Bose–Bose mixture on the nbo net at filling 1/4 + 1/4

Each site of the infinite nbo net (the face and edge centres of a cubic lattice, with square-planar bonds) holds any number of bosons a and b, with n = n_a + n_b. A site has 4 neighbours.
H = −Σ_⟨ij⟩ K_ij + Σ u_i, with K_ij = a_i†a_j + ½b_i†b_j + h.c. and u = 4n_a(n_a − 1) + 4n_b(n_b − 1) − 4n_a n_b.
Bound e, the lowest energy per site at mean density ⟨n_a⟩ = 1/4 and ⟨n_b⟩ = 1/4.

Bounds and percentage ranges are rounded outwards (lower ends down, upper ends up). Gaps and other percentages come from the printed numbers.

Anderson's bound writes H as a sum of overlapping cluster Hamiltonians h, each at least its lowest level. A chemical potential handles the density: replacing u by v = u + 4.16n shifts e by 2.08. Each h conserves N = Σ n, so small N can be diagonalized (levels at or near the minimum are rounded down, to certified floors). For the tail of large N, h is bounded by a sum of one-site floors, since K_ij ≤ κ_i + κ_j with κ = n_a + ½n_b, and minimizing over the composition gives u ≥ n² − 4n. Of the coefficients of n_a and n_b, the lower is used for n.
A bond has h = −K₁₂ + ¼(v₁ + v₂). On |a, b⟩, |ab, 0⟩ (symmetrized) it is [2.08, −3/2; −3/2, 1.08]. For N = 0…7 the lowest levels, with their (N_a, N_b), are 0, 0.04 (1, 0), −0.0012 (1, 1), 0.317 (2, 1), 0.477 (2, 2), 1.279 (3, 2), 2.043 (3, 3), 3.3 (4, 3). For whole n the floor is 0.25n² − 0.96n ≥ n − 3.84 on each end, so h ≥ N − 7.68, which is at least 0.32 from N = 8 on. So e ≥ −2.08 + 2 × (−0.0012) ≥ −2.083.

Trial states bound e from above. The best Gutzwiller product of one-site states that was found has probabilities P(0), P(1), … ≈ 0.627, 0.256, 0.108, 0.009, <0.001, … with |⟨a⟩| = 0.47 and |⟨b⟩| = 0.45. From its unrounded amplitudes, on-site energy −0.3717 and hopping −1.2722 give e ≤ −1.643. Products of clusters of 2 sites, holding 1/4 of the bonds, give −1.652. Those of 3 sites, holding 1/3 of the bonds, give −1.655.

In the table, a cluster's bonds first have equal weights within a class, each with its share of its ends. Then each u, n_a, n_b and bond gets its own weight. The chemical potential is optimized for every entry. Sectors up to the listed N are certified one by one, on symmetric states, which hold the lowest level by Perron–Frobenius. Gaps from the reweighted bounds to −1.655 are relative to T = 1.27, the size of the hopping energy in the cluster product.
clusters | sites | N ≤ | states in the largest sector | e ≥ (equal) | e ≥ (reweighted) | gap | seconds
bonds | 2 | 18 | 50 | −2.082 | −2.082 | 34% | 0.6
pairs of adjacent bonds | 3 | 13 | 512 | −1.955 | −1.944 | 23% | 3

Once averaged over the lattice's symmetries, a state has the same ⟨n⟩, ⟨u⟩ and ⟨K⟩ throughout each class, and reweighting exploits that. The optimum of the equally weighted pairs of adjacent bonds has these uncertified averages:
part | averages | its best share of the class's u or K
α: 1 site of degree 2 | ⟨n⟩ = 0.52, ⟨u⟩ = −0.579 | 0.72
β: 2 sites of degree 1 | ⟨n⟩ = 0.48, ⟨u⟩ = −0.579 | 0.28
2 bonds α–β | ⟨K⟩ = 0.69 | 1.00
After reweighting, ⟨u⟩ = −0.559 on sites and ⟨K⟩ = 0.69 on bonds. Leaving the weights of n or of u unoptimized gives −1.955 or −1.954. With all weights free, also making equivalent sites agree on every P(n) up to n = 4 adds nothing visible. At the reweighted optimum (−1.944) the 3-site cluster has N = 0 and 2 with weights 0.25 and 0.75, and P(n) ≈ 0.639, 0.221, 0.140, <0.001, … on a site of degree 2, against 0.628, 0.253, 0.110, 0.009, <0.001, … in the cluster product. Thus −1.944 ≤ e ≤ −1.655, and the Gutzwiller bound is too high by 0.94% to 24% of T.

With the hopping scaled by s, using reweighted pairs of adjacent bonds:
s | e ≥ | Gutzwiller e ≤
1/4 | −1.079 | −0.999
1/2 | −1.304 | −1.086
3/4 | −1.607 | −1.339
5/4 | −2.295 | −1.970
3/2 | −2.655 | −2.309
2 | −3.387 | −3.008
As e is concave in s, the true hopping energy at s = 1 is at least (−3.387 + 1.655)/1 = −1.732 and at most (−1.655 + 1.079)/0.75 = −0.768.